Relaxation rate of a birth–death process with pairwise autocatalysis

A count n = 0, 1, 2, … rises by one at rate b(n) = 8 + 3n + 0.25n(n − 1) (inflow + division + pairwise autocatalysis) and falls by one at rate d(n) = 3n + 0.05n(n − 1)(n − 2) (decay + three-body loss). Bound the generator's gap Δ, with no cut-off on n.

Bounds are rounded outwards (lower ones down, upper ones up), and the constant B in Hardy's inequality is rounded up. Percentages come from the printed bounds.

For any observable f, the differences f(n+1) − f(n) decay under a tridiagonal matrix whose row n is −d(n), a(n) = b(n) + d(n+1), −b(n+1). Constants drop out, so its lowest level is Δ. A positive trial vector with successive ratios v(n) gives Chen's Barta-type bound Δ ≥ inf κ(n), κ = a(n) − d(n)/v(n−1) − b(n+1)v(n).
With v = 1, κ = 0.15n² − 0.65n, and runs 0, −0.5, −0.7, −0.6, −0.2, 0.5, …. Its least value is at n = 2, and gives no bound.

From π(n+1)/π(n) = b(n)/d(n+1), the equilibrium π runs 0.0073, 0.019, 0.036, 0.055, 0.078, 0.099, 0.116, 0.123, 0.119, 0.105, 0.084, 0.062, 0.042, 0.026, 0.015, 0.0077, 0.0037, …, with median 7. Hardy's inequality gives Δ ≥ 1/(4B), where B is the largest product of a tail's probability and the resistance Σ1/(πb) between it and the median. From the unrounded π, the largest on each side are 0.0622 × 4.09 for n ≤ 2 and 0.242 × 0.568 for n ≥ 10. So Δ ≥ 1/(4 × 0.255) ≥ 0.980.

To force κ ≥ x, take p(n) = b(n+1)v(n) from the pivots p(n) = a(n) − x − b(n)d(n)/p(n−1):
n | b | d | a | p at x = 2.57, rounded down | at 2.58, up
0 | 8 | 0 | 11 | 8.43 | 8.42
1 | 11 | 3 | 17 | 10.515 | 10.501
2 | 14.5 | 6 | 23.8 | 12.956 | 12.936
3 | 18.5 | 9.3 | 31.7 | 15.85 | 15.82
4 | 23 | 13.2 | 41 | 19.275 | 19.23
5 | 28 | 18 | 52 | 23.282 | 23.211
6 | 33.5 | 24 | 65 | 27.896 | 27.782
7 | 39.5 | 31.5 | 80.3 | 33.126 | 32.934
8 | 46 | 40.8 | 98.2 | 38.973 | 38.634
9 | 53 | 52.2 | 119 | 45.442 | 44.81
10 | 60.5 | 66 | 143 | 52.559 | 51.311
11 | 68.5 | 82.5 | 170.5 | 60.407 | 57.783
12 | 77 | 102 | 201.8 | 69.211 | 63.298
13 | 86 | 124.8 | 237.2 | 79.556 | 65.061
14 | 95.5 | 151.2 | 277 | 92.927 | 52.481
15 | 105.5 | 181.5 | 321.5 | 112.87 | −45.94
16 | 116 | 216 | 371 | 146.44 | –
17 | 127 | 255 | 425.8 | – | –
As p(16) ≥ b(17), continue with v = 1. Then κ(17 + j) − 2.57 ≥ 0.15j² + 4.45j + 29.73 ≥ 0, so Δ ≥ 2.57. The pivot −45.94 shows that a finite block has a level at or below 2.58, so Δ ≤ 2.58.

The same two tests, with x optimized:
pivots kept | tail v | Δ ≥ | Δ ≤ | width over the best upper bound | seconds
3 | 1 | none | 5.81 | – | 0.05
6 | 1 | none | 3.67 | – | 0.04
9 | 1 | 1.64 | 2.94 | 51% | 0.04
13 | 1 | 2.528 | 2.623 | 3.7% | 0.05
16 | 1 | 2.5698 | 2.5784 | 0.33% | 0.05
19 | 1 | 2.57252 | 2.57299 | 0.018% | 0.05
22 | 1 | 2.57263 | 2.57265 | <0.001% | 0.05

So 2.57263 ≤ Δ ≤ 2.57265, a width of under 0.001% of the upper bound. Hardy reaches 38% of that bound. The test function n has ⟨b⟩/Var n ≈ 43.94/10.04, about 1.70 times that bound (uncertified).